A perturbation series with a proved remainder for a linear rotor in an axial field

A linear rotor has H = L² + V with V = gP and P = −cos²θ, in units of its rotational constant. E₀ is its lowest energy with L_z = 2. Enclose E₀ for every g ≥ 0.

Bounds are rounded outwards (lower ones down, upper ones up). Percentage gaps come from the rounded numbers as printed.

Writing ψ = f(θ) sin²θ e^(2iϕ) turns H into −∇² + V on f, where ∇²f = f″ + 5f′ cot θ, with weight sin⁵θ, and V gains the constant 6. Put c = cos θ ∈ [−1, 1].

For W = w(c) sin θ, E₀ lies between the extremes of the local energy of exp(−∫W), U = V + div W − W², where div W = 6cw − (1 − c²)dw/dc. Expand W = gW₁ + g²W₂, and make U constant order by order. At order k, div Wₖ must be a source's mean minus that source, where ⟨cⁿ⁺²⟩/⟨cⁿ⟩ = (n + 1)/(n + 7) and odd moments vanish.

Order 1. The source is P = −c², with mean −1/7. So div W₁ = c² − 1/7 and W₁ = (c/7) sin θ.

Order 2. The source is −W₁² = c⁴/49 − c²/49, with mean 1/1029 − 1/343 = −2/1029. So div W₂ = −c⁴/49 + c²/49 − 2/1029 and W₂ = (2c/1029 − c³/441) sin θ.

What remains is U = 6 − g/7 − 2g²/1029 + g³A − g⁴W₂², with A = −2W₁W₂ = −2c⁶/3087 + 26c⁴/21609 − 4c²/7203. Now
  (21609/2)A + 7/8 = −7c⁶ + 13c⁴ − 6c² + 7/8 = (c² − 1/3)²(47/6 − 7c²) + c⁴/2 + 1/216 ≥ 0
  1/25 − (21609/2)A = 7c⁶ − 13c⁴ + 6c² + 1/25 = 7c²(c² − 13/14)² + (1/25 − c²/28) ≥ 0
and as |cⁿ sin θ| ≤ √(nⁿ/(n + 1)ⁿ⁺¹), |W₂| ≤ (1/3087)(21√3/16 + 3) ≤ √(1/339251). So
  6 − g/7 − 2g²/1029 − g³/12348 − g⁴/339251 ≤ E₀ ≤ 6 − g/7 − 2g²/1029 + 2g³/540225

At three couplings, the last bounds on E₀ and their gap as a share of the second-order term are
g | lower | upper | numerical (uncertified) | size of that term | gap
2 | 5.70581 | 5.70655 | 5.70621 | 0.00777 | 9.5%
8 | 4.679 | 4.735 | 4.712 | 0.124 | 45%
32 | −6.4 | −0.4 | −2.2 | 1.99 | 302%